Band gap of a local-pseudopotential model of the InAs/AlAs (001) monolayer superlattice

The lattice is tetragonal (P4̄m2), with a = 4.15 Å and c/a = 1.4. In conventional axes, a primitive cell has In at (0, 0, 0), and Al at (1/2, 1/2, 1/2), and As at (0, 1/2, 1/4) and (1/2, 0, 3/4). Reciprocal vectors G = (h, j, l) have integer entries, and a position τ has phase G·τ = 2π(hτ₁ + jτ₂ + lτ₃).

In eV, an electron has H = 8.73 |k + G|² + V, where |G|² = h² + j² + (la/c)², with no spin–orbit coupling and no cutoff on G. V(G) is the mean of w exp(−iG·τ) over the four atoms' positions τ. The model's form factors w vanish except at these G and their images under symmetry:

G | G² | w of In | w of Al | w of As
(0, 0, 1) | 0.510 | −3.71 | −4.54 | −6.93
(1, 0, 0) | 1 | −2.66 | −3.13 | −5.35
(1, 0, 1) | 1.510 | −1.9 | −2.04 | −4.01
(1, 1, 0) | 2 | −1.54 | −1.28 | −2.91
(0, 0, 2) | 2.041 | −1.48 | −1.22 | −2.83
(1, 1, 1) | 2.510 | −0.89 | −0.6 | −2.02
(1, 0, 2) | 3.041 | −0.3 | −0.06 | −1.22
(2, 0, 0) | 4 | 0.49 | 0.49 | −0.16
(1, 1, 2) | 4.041 | 0.51 | 0.5 | −0.13
(2, 0, 1) | 4.510 | 0.79 | 0.63 | 0.23
(0, 0, 3) | 4.592 | 0.83 | 0.65 | 0.28
(2, 1, 0) | 5 | 1.02 | 0.76 | 0.53
(2, 1, 1) | 5.510 | 1.09 | 0.82 | 0.68
(1, 0, 3) | 5.592 | 1.08 | 0.82 | 0.68
(2, 0, 2) | 6.041 | 1.01 | 0.79 | 0.69
(1, 1, 3) | 6.592 | 0.87 | 0.69 | 0.64

The lowest eight bands Eₙ(k) are filled. Bound the gap Δ = min E₉(k) − max E₈(k) over the whole zone.

Bounds on V, |k| and the bands are rounded outwards (lower ones down, upper ones up), and scaled squared distances up. Unless stated otherwise, percentages and bounds on Δ come from the printed numbers.

Each species' structure factor gives the Fourier coefficients:

G | count | Σ exp(−iG·τ), In | Σ exp(−iG·τ), Al | Σ exp(−iG·τ), As | V(G)
(0, 0, 1) | 2 | 1 | −1 | 0 | 0.208
(1, 0, 0) | 4 | 1 | −1 | 0 | 0.118
(1, 0, 1) | 8 | 1 | 1 | −2i | −0.985 + 2.005i
(1, 1, 0) | 4 | 1 | 1 | −2 | 0.75
(0, 0, 2) | 2 | 1 | 1 | −2 | 0.74
(1, 1, 1) | 8 | 1 | −1 | 0 | −0.073
(1, 0, 2) | 8 | 1 | −1 | 0 | −0.06
(2, 0, 0) | 4 | 1 | 1 | 2 | 0.165
(1, 1, 2) | 8 | 1 | 1 | 2 | 0.188
(2, 0, 1) | 8 | 1 | −1 | 0 | 0.04
(0, 0, 3) | 2 | 1 | −1 | 0 | 0.045
(2, 1, 0) | 8 | 1 | −1 | 0 | 0.065
(2, 1, 1) | 16 | 1 | 1 | 2i | 0.478 + 0.34i
(1, 0, 3) | 8 | 1 | 1 | 2i | 0.475 + 0.34i
(2, 0, 2) | 8 | 1 | 1 | −2 | 0.105
(1, 1, 3) | 8 | 1 | −1 | 0 | 0.045

With their counts, the sizes add up to about 42.7, and subdividing the cell proves V ≥ −17.1. Symmetry and time reversal leave 1/16 of the zone, a polyhedron with corners Γ = (0, 0, 0), Z = (0, 0, 1/2), X = (1/2, 0, 0), R = (1/2, 0, 1/2), M = (1/2, 1/2, 0) and A = (1/2, 1/2, 1/2). There |k| ≤ 0.793, so beyond a cutoff H ≥ d(G) = 8.73(|G| − 0.793)² − 17.1. Once every d exceeds 14, the Ritz matrix minus Σ V|G⟩⟨G|V/(d − 14) over omitted waves (Schur) is a lower matrix, whose levels below 14 eV are lower bounds. Where a coarse search puts the edges, the two matrices give:

waves | next G² | least d | E₈ at Γ | E₉ at Γ
59 | 5 | 1 | ≤ 8.26, no lower bound | ≤ 9.73, no lower bound
123 | 8 | 19 | [7.64, 7.90] | [9.19, 9.41]
253 | 12.59 | 49 | [7.831, 7.847] | [9.353, 9.365]
479 | 18.37 | 89 | [7.84032, 7.84058] | [9.36032, 9.36059]

With 479 waves, the main points of the zone have these levels.

k | levels for V = 0 | lower bands, roughly | E₈ | E₉
Γ | 0, 4.45 (×2), 8.73 (×4), 13.18 (×8) | −3.6, −1.8, 2.5, 5.7, 5.7, 7.8, 7.8 | [7.84, 7.85] | [9.36, 9.37]
Z | 1.11 (×2), 9.84 (×8) | −3.0, −2.7, 4.5, 4.7, 6.4, 6.4, 6.7 | [6.71, 6.72] | [10.15, 10.16]
X | 2.18 (×2), 6.64 (×4), 10.91 (×4) | −2.4, −2.3, 3.1, 3.6, 5.2, 5.3, 6.7 | [7.07, 7.08] | [10.80, 10.81]
R | 3.30 (×4), 12.03 (×8) | −2.4, −2.3, 2.4, 2.7, 6.8, 7.0, 7.1 | [7.14, 7.15] | [9.59, 9.61]
M | 4.37 (×4), 8.82 (×8) | −1.8, −1.8, 2.1, 2.8, 5.5, 5.8, 5.8 | [6.11, 6.12] | [9.86, 9.87]
A | 5.48 (×8), 14.39 (×8) | −1.8, −1.8, 2.4, 3.0, 4.8, 5.2, 5.3 | [5.32, 5.33] | [12.71, 12.72]

In between, H(k) − 8.73|k|² is affine in k. So on a tetrahedron, the top Ritz value in the centre's eight valence states is convex, and its corner values bound E₈ from above. For E₉, add to the lower matrix a large multiple of the projector on the centre's eight lowest states. That has rank eight, so the least eigenvalue μ is still at most E₉. For any point c, μ − 8.73|k − c|² is concave in k, so its least value at the corners bounds the whole cell. With rounded entries, twelve tetrahedra give E₉ ≥ 8.49:

corners (worst 6 cells) | μ there | c | 8.73 × squared distance to c | least difference
(1/4, 0, 1/4), Z, R, (1/4, 1/4, 1/4) | 9.79, 9.14, 8.96, 10.78 | (0.27, 0, 0.5) | 0.29, 0.64, 0.47, 0.83 | 8.49
Γ, X, (1/4, 1/4, 0), (1/4, 1/4, 1/4) | 8.58, 10.08, 10.30, 10.62 | (0.08, 0, 0) | 0.06, 1.54, 0.80, 1.08 | 8.52
Γ, X, (1/4, 0, 1/4), (1/4, 1/4, 1/4) | 8.58, 10.51, 9.77, 10.59 | (0.03, 0, 0) | 0.01, 1.93, 0.71, 1.25 | 8.57
(1/4, 1/4, 0), X, M, (1/4, 1/4, 1/4) | 10.28, 9.50, 8.87, 10.60 | (0.5, 0.32, 0) | 0.59, 0.90, 0.29, 0.87 | 8.58
(1/4, 1/4, 1/4), X, M, (1/2, 1/4, 1/4) | 10.58, 9.51, 8.88, 10.27 | (0.5, 0.32, 0) | 0.87, 0.90, 0.29, 0.33 | 8.59
(1/4, 1/4, 1/4), X, R, A | 11.18, 9.53, 8.81, 9.93 | (0.5, 0.12, 0.41) | 0.81, 0.88, 0.17, 1.30 | 8.63

Conversely, E₈ ≥ 7.84032 at Γ and E₉ ≤ 9.36059 there too, so Δ ≤ 1.52027. The slack is the distance to that, as a share of its size. Now bisect the worst cell repeatedly, each half keeping its parent's bound if that is better. Here the corner values and distances aren't rounded.

tetrahedra | max E₈ ≤ | min E₉ ≥ | Δ ≥ | slack | time
3 + 3 | 11.05 | 6.57 | −4.48 | 395% | 2.8 s
12 + 12 | 9.16 | 8.50 | −0.66 | 143% | 13 s
50 + 50 | 8.27 | 9.05 | 0.78 | 49% | 55 s
200 + 200 | 7.902 | 9.360 | 1.458 | 4.1% | 200 s

So 1.458 ≤ Δ ≤ 1.52027 eV in this model. Before rounding, the cutoff's uncertainty in the two levels behind the upper bound makes up under 1% of this interval. Discarding the cells whose bounds rule them out puts the minimum within 0.004 of Γ, up to symmetry. The direct gap at Γ is at most 9.36059 − 7.84032 = 1.52027, and so within 0.06227 of Δ.

Measured from E₈ at Γ, band 9 at three of these points depends on the six shells with the largest sums of |V(G)|² as follows.

w set to 0 at | Γ | R | M
no shell | [1.51, 1.53] | [1.74, 1.77] | [2.01, 2.03]
G² = 1.510 | [1.26, 1.27] | [0.47, 0.48] | [−2.46, −2.45]
G² = 2 | [0.51, 0.52] | [0.90, 0.91] | [1.23, 1.24]
G² = 2.041 | [1.33, 1.34] | [1.37, 1.38] | [1.41, 1.43]
G² = 4.041 | [1.00, 1.01] | [1.44, 1.45] | [1.76, 1.77]
G² = 5.510 | [0.00, 0.01] | [0.18, 0.19] | [1.03, 1.04]
G² = 5.592 | [0.14, 0.15] | [0.64, 0.65] | [0.94, 0.95]